Building the Kantorovich potential of three electrons on 8 sites of a simple cubic lattice

A finite lattice model has three electrons, at most one per site. The sites are A (1,0,0), B (0,1,0), C (1,0,1), D (0,1,1), E (1,1,1), F (0,0,2), G (0,1,2), H (1,1,2). The softened Coulomb pair energy 120/(r + 2) is rounded to w = 40, 35, 32, 30, 28, 27 at squared distances r² = 1, 2, 3, 4, 5, 6. The mean occupations are ρ = A 0.2, B 0.2, C 0.2, D 0.4, E 0.6, F 0.6, G 0.4, H 0.4. A plan is a mixture of configurations (lists of occupied sites) with these means, and V is the least mean repulsion of any plan. No quantum state with these occupations has less.

The pair energies are
   B  C  D  E  F  G  H
A 35 40 32 35 28 27 28
B    32 40 35 28 30 28
C       35 40 35 32 35
D          40 35 40 35
E             32 35 40
F                40 35
G                   40

Given any potential u on the sites, call a configuration's repulsion minus its sum of u its net energy. If c is the lowest of the 56 net energies, averaging gives V ≥ c + Σ u_i ρ_i. Start from the Hartree potential Σ_{j≠i} w_ij ρ_j, rounded: u = A 88, B 90, C 100, D 96, E 87, F 81, G 95, H 93. The lowest is BCG, with c = 94 − 90 − 100 − 95 = −191, so V ≥ −191 + 270 = 79.

If every lowest configuration has at most k electrons in a set S, but ρ(S) > k, raising u on S by δ gains δ(ρ(S) − k), until a fuller configuration ties. Each step scans many sets for an S with a large gain. It lists the configurations that are lowest, then one that ties with them soonest and its present net energy. A site written twice counts double, and is raised by 2δ.
1. S = EF has ρ = 1.2 but gets none from BCG. BEF has 2 there, at 95 − 90 − 87 − 81 = −163, so δ = 28/2 = 14. Now u = (88, 90, 100, 96, 101, 95, 95, 93), c = −191, V ≥ 95.8.
2. S = DFGH has ρ = 1.8 but gets 1 from BCG, BEF. BFH has 2 there, at 91 − 90 − 95 − 93 = −187, so δ = 4. Now u = (88, 90, 100, 100, 101, 99, 99, 97), c = −195, V ≥ 99.
3. S = ADEGH has ρ = 2 but gets 1 from BCG, BEF, BFH. AEF has 2 there, at 95 − 88 − 101 − 99 = −193, so δ = 2. Now u = (90, 90, 100, 102, 103, 99, 101, 99), c = −197, V ≥ 101.
4. S = DGH has ρ = 1.2 but gets at most 1 from AEF, AEG, AFH, BCG, BEF, BFH, CEG, DEF. ADH has 2 there, at 95 − 90 − 102 − 99 = −196, so δ = 1. Now u = (90, 90, 100, 103, 103, 99, 102, 100), c = −198, V ≥ 101.2.
5. S = DEFGGHH has ρ = 3.2 but gets at most 3 from ADH, AEG, AFH, BCG, BFH, CDG, CDH, CEG, DEF. AGH has 4 there, at 95 − 90 − 102 − 100 = −197, so δ = 1. Now u = (90, 90, 100, 104, 104, 100, 104, 102), c = −201, V ≥ 101.4.

The lowest configurations can now be mixed into ρ, and such a plan attains the bound:
probability | configuration | repulsion | sum of u
0.2 | AEG | 35 + 27 + 35 = 97 | 298
0.2 | BFH | 28 + 28 + 35 = 91 | 292
0.2 | CEG | 40 + 32 + 35 = 107 | 308
0.2 | DEF | 40 + 35 + 32 = 107 | 308
0.2 | DFH | 35 + 35 + 35 = 105 | 306
Hence V = 0.2·97 + 0.2·91 + 0.2·107 + 0.2·107 + 0.2·105 = 101.4, which is 33.88 below the mean field, Σ_{i<j} w_ij ρ_i ρ_j = 135.28. Relative to that 33.88, the gap was 66% initially, 17% after step 1, 1.2% after step 3 and 0.59% after step 4.

A state with this density exceeds V by its mean net energy above c. The next configurations are BCG (1 above), ADF (2 above), ADG (2 above), AEF (2 above), AFG (2 above) and BEF (2 above), which ties with three others. So any state with this density, quantum or classical, whose repulsion is at most 101.5 has at least 90% of its probability on the eleven lowest ones.